A one-dimensional mixture of two Bose gases and two Fermi gases with contact repulsion

Spinless particles fill an infinite line, with ħ = 1, total density 1 and pair potentials λc δ(x − x′). We bound the ground-state energy per particle, E, at λ = 0.02, 0.1, 0.5 and 2.

Species | Density | Mass | c with A | c with B | c with C | c with D
A (boson) | 0.3 | 1 | 8 | 1 | 1 | 1
B (boson) | 0.1 | 1 | 1 | 2 | 2 | 0
C (fermion) | 0.1 | 1 | 1 | 2 | – | 2
D (fermion) | 0.5 | 1 | 1 | 0 | 2 | –

Bounds on E and e(γ) are rounded outwards (lower ones down, upper ones up). Gaps come from the printed numbers.

A Lieb–Liniger gas of density n, inverse mass μ and coupling g has the energy density μn³e(γ)/2, with γ = g/(μn). Here e rises from γ at weak coupling to π²/3, and is enclosed from its integral equation, at the unrounded γ. The lowest state of any symmetry is bosonic, so this is a lower bound for any set of species that share μ and g. Split H into such pieces, where the μ's of those that hold a species add to at most its 1/mass, and the g's of those that hold a pair to at most its λc. The pieces' energies add to a lower bound. Like fermions never meet, so their coupling counts as ∞.

λ | Piece | n | μ | g | γ | e(γ) ≥ | Energy
0.02 | ACD | 0.9 | 0.0073 | 0.02 | 3.04 | 1.363 | 0.00363
0.02 | AB | 0.4 | 0.19 | 0.02 | 0.263 | 0.2103 | 0.00128
0.02 | BC | 0.2 | 0.043 | 0.02 | 2.33 | 1.158 | 0.00020
0.02 | CD | 0.6 | 0.0024 | 0.02 | 13.9 | 2.526 | 0.00065
0.02 | A | 0.3 | 0.8027 | 0.12 | 0.498 | 0.3649 | 0.00395
0.02 | C | 0.1 | 0.9473 | ∞ | ∞ | 3.289 | 0.00156
0.02 | D | 0.5 | 0.9903 | ∞ | ∞ | 3.289 | 0.20357
So E ≥ 0.2148. Unused coupling: BC 0.02.
0.1 | ACD | 0.9 | 0.036 | 0.1 | 3.09 | 1.3744 | 0.01803
0.1 | AB | 0.4 | 0.2 | 0.1 | 1.25 | 0.75579 | 0.00484
0.1 | BC | 0.2 | 0.22 | 0.1 | 2.27 | 1.1412 | 0.00100
0.1 | CD | 0.6 | 0.012 | 0.1 | 13.9 | 2.5264 | 0.00327
0.1 | A | 0.3 | 0.764 | 0.6 | 2.62 | 1.2465 | 0.01286
0.1 | C | 0.1 | 0.732 | ∞ | ∞ | 3.2898 | 0.00120
0.1 | D | 0.5 | 0.952 | ∞ | ∞ | 3.2898 | 0.19574
So E ≥ 0.2369. Unused coupling: BC 0.1.
0.5 | ACD | 0.9 | 0.16 | 0.5 | 3.47 | 1.468 | 0.0856
0.5 | AB | 0.4 | 0.25 | 0.5 | 5.00 | 1.768 | 0.0141
0.5 | BC | 0.2 | 0.747 | 0.5 | 3.35 | 1.439 | 0.0043
0.5 | CD | 0.6 | 0.06 | 0.5 | 13.9 | 2.526 | 0.0164
0.5 | A | 0.3 | 0.59 | 3 | 16.9 | 2.639 | 0.0210
0.5 | C | 0.1 | 0.033 | ∞ | ∞ | 3.289 | 0.0001
0.5 | D | 0.5 | 0.78 | ∞ | ∞ | 3.289 | 0.1603
So E ≥ 0.301. Unused coupling: BC 0.5.
2 | ACD | 0.9 | 0.56 | 2 | 3.97 | 1.577 | 0.3219
2 | AB | 0.4 | 0.44 | 2 | 11.4 | 2.398 | 0.0338
2 | BC | 0.2 | 0.22 | 1.5 | 34.1 | 2.936 | 0.0026
2 | CD | 0.6 | 0.22 | 2 | 15.2 | 2.577 | 0.0612
2 | B | 0.1 | 0.34 | 0.5 | 14.7 | 2.560 | 0.0004
2 | D | 0.5 | 0.22 | ∞ | ∞ | 3.289 | 0.0452
So E ≥ 0.465. Unused coupling: AA 12, BC 2.5.

From above, a group of species shares one Lieb–Liniger wavefunction, with μ averaged over its particles and g over its pairs. Groups that overlap are independent, and add the mean field λc n n′ for each two of their species. Separate domains divide the line; n is then the density inside one, and its energy is weighted by its share.

λ | Group | Domain (share) | n | μ | g | γ | e(γ) ≤ | Energy
0.02 | A | 1 (1) | 0.3 | 1 | 0.16 | 0.533 | 0.3863 | 0.00522
0.02 | B | 1 (1) | 0.1 | 1 | 0.04 | 0.400 | 0.3030 | 0.00015
0.02 | C | 1 (1) | 0.1 | 1 | ∞ | ∞ | 3.290 | 0.00165
0.02 | D | 1 (1) | 0.5 | 1 | ∞ | ∞ | 3.290 | 0.20563
Mean field adds 0.00660, so E ≤ 0.2193.
0.1 | A | 1 (1) | 0.3 | 1 | 0.8 | 2.67 | 1.261 | 0.01702
0.1 | B | 1 (1) | 0.1 | 1 | 0.2 | 2.00 | 1.051 | 0.00053
0.1 | C | 1 (1) | 0.1 | 1 | ∞ | ∞ | 3.290 | 0.00165
0.1 | D | 1 (1) | 0.5 | 1 | ∞ | ∞ | 3.290 | 0.20563
Mean field adds 0.03300, so E ≤ 0.2579.
0.5 | A | 1 (1) | 0.3 | 1 | 4 | 13.3 | 2.502 | 0.0338
0.5 | B | 1 (1) | 0.1 | 1 | 1 | 10.0 | 2.311 | 0.0012
0.5 | C | 1 (1) | 0.1 | 1 | ∞ | ∞ | 3.290 | 0.0016
0.5 | D | 1 (1) | 0.5 | 1 | ∞ | ∞ | 3.290 | 0.2056
Mean field adds 0.1650, so E ≤ 0.408.
2 | AB | 1 (0.86) | 20/43 | 1 | 10 | 21.5 | 2.759 | 0.1194
2 | D | 1 (0.86) | 25/43 | 1 | ∞ | ∞ | 3.290 | 0.2780
2 | C | 2 (0.14) | 5/7 | 1 | ∞ | ∞ | 3.290 | 0.0839
Mean field adds 0.3488, so E ≤ 0.831.

Method | λ = 0.02 | λ = 0.1 | λ = 0.5 | λ = 2
E ≥, pieces of one species (0.03 s per λ) | 0.2126 | 0.2248 | 0.242 | 0.250
E ≥, pieces of up to two species (0.09 s) | 0.2145 | 0.2353 | 0.290 | 0.409
E ≥, pieces of up to three species (0.1 s) | 0.2148 | 0.2369 | 0.301 | 0.465
E ≥, pieces of up to four species (0.1 s) | 0.2148 | 0.2369 | 0.301 | 0.465
E ≤, all independent | 0.2193 | 0.2579 | 0.408 | 0.911
E ≤, one group | 1.6450 | 1.6450 | 1.645 | 1.645
E ≤, all apart | 0.5307 | 0.7404 | 1.108 | 1.416
E ≤, best grouping | 0.2193 | 0.2579 | 0.408 | 0.831
best gap/upper bound | 2.1% | 8.1% | 26% | 44%